Spin conditions in density-matrix bounds: BeAs, (7e, 8o)

The bond length is set to 2.19 Å. H is the Coulomb Hamiltonian of 7 electrons in the 8 natural orbitals of a CASSCF/cc-pVDZ solution, averaged equally over ⁴A₂ and ²A₂, with 15 inner orbitals (8 a₁, 1 a₂, 3 b₁, 3 b₂) kept full. This finite model is defined by its integrals in double precision, and its lower bounds say nothing about the continuum.

Orbitals (C2v labels; main atomic weights; outer means beyond the valence shells):
1 (a₁): mainly s (σ); As 4s 81%, Be 2s 10%
2 (a₁): σ; As 4p 69%, As 4s 14%
3 (a₁): σ on Be; Be 2s 62%, Be 2p 30%
4 (b₁), 5 (b₂): As 4pπ
6 (a₁): partly outer σ
7 (b₁), 8 (b₂): partly outer As dπ

The determinant Φ with occupations |22111000⟩ and unpaired spins up lies at −2248.7635 hartree. E is H's lowest quartet eigenvalue, in millihartree (mEh) from there, and −E will be called the correlation energy. How much does each way of imposing the spin tighten the lower bound, and can the bounds order the quartet and the doublet of this H?

Energy bounds are rounded outwards (lower ones down, upper ones up). The gaps and percentages that follow come from the printed numbers.

⟨H⟩ is linear in the one- and two-electron density matrices (the moments), so its minimum under conditions that every state obeys is a lower bound, here certified in interval arithmetic. The minimizing moments are called the optimum. With annihilators a, occupations n = a†a and their total N, ⟨B†B⟩ ≥ 0 for any linear combination B of monomials aa (D), a†a† (Q) or a†a (G). For aaa (T1) or a†aa (T2), the three-electron terms cancel in ⟨B†B + BB†⟩ ≥ 0. T2′ is ⟨B†B + CC†⟩ ≥ 0, where C is of type a†aa and B adds single annihilators to it.

Full CI (352 ⁴A₂ functions) gives a state Ψ with the leading weights |22111000⟩ 0.962, |20111200⟩ 0.0050, |12111100⟩ 0.0044, |11121010⟩ 0.0041, |11112001⟩ 0.0041, |21101110⟩ 0.0035 and occupations 1.983, 1.958, 1.000, 0.999, 0.999, 0.026, 0.017, 0.017. Ψ proves E ≤ −41.858 and is numerically exact, so a lower bound's gap to that is its own slack. The lowest doublet (²A₂, led by |22111000⟩ 0.962, |20111200⟩ 0.0052) is at most −33.837, the lowest sextet (⁶A₂, led by |21111100⟩ 0.962, |12111100⟩ 0.013) is at most 321.3 and the lowest octet (⁸B₂, led by |11111110⟩ 0.999, |11110111⟩ 0.00060) is at most 865.7.

With only ⟨X(N − 7)⟩ = 0, for X = 1 or a†a, every spin is admitted. ⟨X(S_z − 3/2)⟩ = 0 admits every S ≥ 3/2. ⟨S²⟩ = 15/4 on spin-averaged moments admits mixtures, such as 5/8 doublet and 3/8 sextet (5/8×3/4 + 3/8×35/4 = 15/4). Those trial states give 5/8×(−33.837) + 3/8×321.3 ≈ 99.3, which is above E, so this mixture does no harm. One can also fix ⟨S²⟩ together with any S_z of the quartet. In the top component, S_z = 3/2, which is Ψ's and has 5 ↑ and 2 ↓ electrons, ⟨S₋S₊⟩ = 15/4 − 3/2×5/2 = 0, so ⟨XS₊⟩ = 0 as well.

Lower bounds on E, with gaps over the correlation energy (– was not run):
imposed | moments | DQG | DQG+T1 | DQG+T1+T2′ | seconds | ⟨S²⟩ at DQG
no spin | 352 | −67.4 (61%) | −56.87 (36%) | −43.219 (3.3%) | 0.2/0.4/2.5 | 3.24
S², averaged | 352 | −64.1 (53%) | −53.71 (28%) | −43.212 (3.2%) | 0.2/0.4/2.2 | 3.75
S_z = 3/2 alone | 876 | −47.10 (13%) | −43.686 (4.4%) | – | 1.1/2.2 | 3.76
S², S_z = 1/2 | 876 | −61.68 (47%) | −51.97 (24%) | – | 0.7/1.9 | 3.75
S², S_z = 3/2, S₊ | 876 | −46.74 (12%) | −43.649 (4.3%) | −41.924 (0.16%) | 1/2.1/12 | 3.75

The top component closes 78% of the averaged DQG gap. In a true quartet, the projection theorem gives that component's n↑, n↓ = n/2 ± 2/5 ⟨s·S⟩ for an orbital with occupation n and spin s. At the DQG optima (uncertified):
orbital | n↑, n↓ in Ψ | top component | averaged n | averaged ⟨s·S⟩ | implied n↑, n↓
1 | 0.996, 0.987 | 0.994, 0.984 | 1.971 | −0.005 | 0.984, 0.988
2 | 0.978, 0.980 | 0.979, 0.972 | 1.908 | 0.067 | 0.981, 0.927
3 | 0.998, 0.003 | 0.996, 0.004 | 1.001 | 1.256 | 1.003, −0.002
4 | 0.993, 0.006 | 0.991, 0.009 | 1.014 | 1.221 | 0.995, 0.019
5 | 0.993, 0.006 | 0.991, 0.009 | 1.014 | 1.221 | 0.995, 0.019
6 | 0.015, 0.011 | 0.019, 0.012 | 0.039 | −0.008 | 0.016, 0.023
7 | 0.013, 0.004 | 0.015, 0.005 | 0.026 | −0.001 | 0.013, 0.013
8 | 0.013, 0.004 | 0.015, 0.005 | 0.026 | −0.001 | 0.013, 0.013
No quartet has n₃↑ = 1.003 or n₃↓ = −0.002.

Even in the top component, the DQG optimum violates T1, for example on orbitals 1 [mainly s (σ)], 4, 5 [As 4pπ] and 7, 8 [partly outer As dπ]. Take B₁ = a₅↑a₄↑a₁↓ and B₂ = a₈↑a₇↑a₁↓ (braces are anticommutators).
rounded mean of | Ψ | DQG
{B₁†, B₁} = n₁↓n₄↑n₅↑ + (1−n₁↓)(1−n₄↑)(1−n₅↑) = 1 − n₁↓ − n₄↑ − n₅↑ + n₁↓n₄↑ + n₁↓n₅↑ + n₄↑n₅↑ | 0.9777 | 0.9790
{B₂†, B₂} = n₁↓n₇↑n₈↑ + (1−n₁↓)(1−n₇↑)(1−n₈↑) | 0.0066 | −0.0004
{B₁†, B₂} = [n₁↓ + (1−n₁↓)]a†₄↑a†₅↑a₈↑a₇↑ = a†₄↑a†₅↑a₈↑a₇↑ | 0.0324 | 0.0432
The last column's −0.0004 for B₂ is already impossible, and the cross term makes it worse. For B = B₁ − 14B₂, ⟨B†B + BB†⟩ = 0.9790 − 196×0.0004 − 28×0.0432 = −0.3090, against 1.3641 in Ψ. Alone, this 2×2 block gives E ≥ −46.71, closing 0.6% of the gap.

There too, the DQG optimum violates T2, for example on orbitals 1 [mainly s (σ)], 4, 5 [As 4pπ], 6 [partly outer σ] and 7, 8 [partly outer As dπ]. Take B₁ = a†₈↑a₄↑a₁↓, B₂ = a†₅↑a₇↑a₆↓ and B₃ = a†₅↑a₇↑a₁↓, with {B₁†, B₂} = 0.
rounded mean of | Ψ | DQG
{B₁†, B₁} = n₁↓n₄↑(1−n₈↑) + (1−n₁↓)(1−n₄↑)n₈↑ = n₈↑ + n₁↓n₄↑ − n₁↓n₈↑ − n₄↑n₈↑ | 0.9739 | 0.9773
{B₂†, B₂} = (1−n₅↑)n₆↓n₇↑ + n₅↑(1−n₆↓)(1−n₇↑) | 0.9745 | 0.9720
{B₃†, B₃} = n₁↓(1−n₅↑)n₇↑ + (1−n₁↓)n₅↑(1−n₇↑) | 0.0090 | 0.0025
{B₁†, B₃} = −[n₁↓ + (1−n₁↓)]a†₄↑a†₅↑a₈↑a₇↑ = −a†₄↑a†₅↑a₈↑a₇↑ | −0.0324 | −0.0432
{B₂†, B₃} = [(1−n₅↑)n₇↑ − n₅↑(1−n₇↑)]a†₆↓a₁↓ = −(n₅↑ − n₇↑)a†₆↓a₁↓ | 0.0334 | 0.0418
For B = B₁ − B₂ + 17B₃, the last column gives ⟨B†B + BB†⟩ = 0.9773 + 0.9720 + 289×0.0025 − 34×0.0432 − 34×0.0418 = −0.2182, against 2.3122 in Ψ. Alone, this 3×3 block gains next to nothing.

With averaged moments, the DQG optimum violates T1, for example on orbitals 4 [As 4pπ] and 7 [partly outer As dπ]. For B = a₇↑a₄↓a₄↑, {B†, B} = n₄↑n₄↓n₇↑ + (1−n₄↑)(1−n₄↓)(1−n₇↑) = 1 − n₄↑ − n₄↓ − n₇↑ + n₄↑n₄↓ + n₄↑n₇↑ + n₄↓n₇↑ has the mean 0.005 in the averaged Ψ, but −0.004 in that optimum.

The doublet is bounded with averaged moments and ⟨S²⟩ = 3/4. With the top component's bounds and the two trial energies, that encloses its height above the quartet.
conditions | doublet ≥ | at least | at most
DQG | −60.3 | −60.3 − (−41.858) = −18.442 | −33.837 − (−46.74) = 12.903
DQG+T1 | −49.49 | −49.49 − (−41.858) = −7.632 | −33.837 − (−43.649) = 9.812
DQG+T1+T2′ | −35.068 | −35.068 − (−41.858) = 6.790 | −33.837 − (−41.924) = 8.087
DQG+T1+T2′ proves that the quartet is the lower of the two in these orbitals, and the last rung pins the splitting to a width of 1.297, or 16% of the trial energies' difference.